Hydrogen in a lens-shaped cavity and an electric field

Hard paraboloids keep an electron to r + z < 3 and r − z < 3, with H = −½∇² − 1/r + 0.2z, in atomic units. Enclose E, the lowest level with L_z = 0, in the 3D continuum.

Bounds are rounded outwards (lower ones down, upper ones up), as are the least and greatest ratios before they are added. Gaps come from the printed numbers.

The cavity runs from z = −1.5 to 1.5, so the free atom gives E ≥ −0.5 − 0.3.

With ξ = r + z, η = r − z and ψ = f(ξ)g(η), r(H − ε)ψ/ψ = α(ξ) + β(η) − 1, where
  αf = −ξf″ − f′ + (0.05ξ² − ½εξ)f,
  βg = −ηg″ − g′ + (−0.05η² − ½εη)g.
For positive f and g that vanish at the wall, min α + min β ≥ 1 proves E ≥ ε, and max α + max β ≤ 1 proves E ≤ ε, since (H − ε)ψ/ψ then has one sign (Barta). Put ξ = 3t in f and η = 3t in g, with derivatives in t from now on. When a quotient's numerator and denominator are expanded in t^j(1 − t)^(n − j), it is a weighted mean of the ratios of their coefficients.

At ε = −0.09:
  αf = −(1/3)t f″ − (1/3)f′ + (0.135t + 0.45t²)f, and a finite α needs f″(1) = −f′(1),
  f = (1 − t)(11 − 7t + 2t²) = 11 − 18t + 9t² − 2t³,
  α = (6 − 4.515t + 4.005t² − 2.88t³ + 0.9t⁴)/(11 − 7t + 2t²),
  with ratios 6/11 ≈ 0.54545, 19.485/37 ≈ 0.52662, 26.46/47 ≈ 0.56298, 15.585/27 ≈ 0.57722, 3.51/6 ≈ 0.58500.
  6βg = −2t g″ − 2g′ + (0.81t − 2.7t²)g, and a finite β needs g″(1) = −g′(1),
  g = (1 − t)(94 − 40t + 17t² − 11t³ + 2t⁴) = 94 − 134t + 57t² − 28t³ + 13t⁴ − 2t⁵,
  β = (268 − 111.86t + 29.8t² + 21.77t³ − 54.81t⁴ + 31.32t⁵ − 5.4t⁶)/[6(94 − 40t + 17t² − 11t³ + 2t⁴)],
  with ratios 268/564 ≈ 0.47518, 1496.14/3144 ≈ 0.47587, 3490.5/7362 ≈ 0.47412, 4382.37/9222 ≈ 0.47521, 3090.7/6486 ≈ 0.47652, 1154.91/2418 ≈ 0.47763, 178.82/372 ≈ 0.48070.
Since 0.5266 + 0.4741 > 1, E ≥ −0.09.

At ε = −0.03:
  6αf = −2t f″ − 2f′ + (0.27t + 2.7t²)f,
  f = (1 − t)(29 − 18t + 5t²) = 29 − 47t + 23t² − 5t³,
  α = (94 − 82.17t + 73.44t² − 47.25t³ + 13.5t⁴)/[6(29 − 18t + 5t²)],
  with ratios 94/174 ≈ 0.5402, 293.83/588 ≈ 0.4997, 390.93/750 ≈ 0.5212, 229.12/432 ≈ 0.5304, 51.52/96 ≈ 0.5367.
  3βg = −t g″ − g′ + (0.135t − 1.35t²)g,
  g = (1 − t)(47 − 17t + 6t² − 5t³ + t⁴) = 47 − 64t + 23t² − 11t³ + 6t⁴ − t⁵,
  β = (64 − 21.655t + 5.255t² − 1.24t³ − 8.775t⁴ + 6.885t⁵ − 1.35t⁶)/[3(47 − 17t + 6t² − 5t³ + t⁴)],
  with ratios 64/141 ≈ 0.4539, 362.345/795 ≈ 0.4558, 856.98/1878 ≈ 0.4563, 1083.23/2367 ≈ 0.4576, 762.485/1671 ≈ 0.4563, 282.36/624 ≈ 0.4525, 43.12/96 ≈ 0.4492.
Since 0.541 + 0.458 < 1, E ≤ −0.03.

Polynomials fitted to flatten α and β do better, and are checked exactly. Numerical solutions guide the fits and each ε. The ranges are taken at ε ≈ E, and gaps are relative to the free level's binding 1/2. Degree 2 gave no enclosure.
degree | range of α | range of β | lower | upper | relative gap | seconds
3 | 0.017 | 0.080 | −0.19 | 0.03 | 0.44 | 0.2
4 | 0.011 | 0.016 | −0.079 | −0.033 | 0.092 | 0.1
6 | 2.8e-5 | 1.2e-4 | −0.05900 | −0.05877 | 4.6e-4 | 0.1
8 | 1.3e-6 | 7.0e-8 | −0.0588763 | −0.0588741 | 4.4e-6 | 0.2
11 | 3.2e-10 | 2.1e-11 | −0.05887516057 | −0.05887516001 | 1.1e-9 | 0.2
α and β approach the separation constants 0.5350 and 0.4650 (uncertified).

Varying the limit on r + z:
limit on r + z | lower | upper
2.1 | 0.26097 | 0.26098
2.7 | 0.01412 | 0.01413
3 | −0.05888 | −0.05887
4.2 | −0.19902 | −0.19901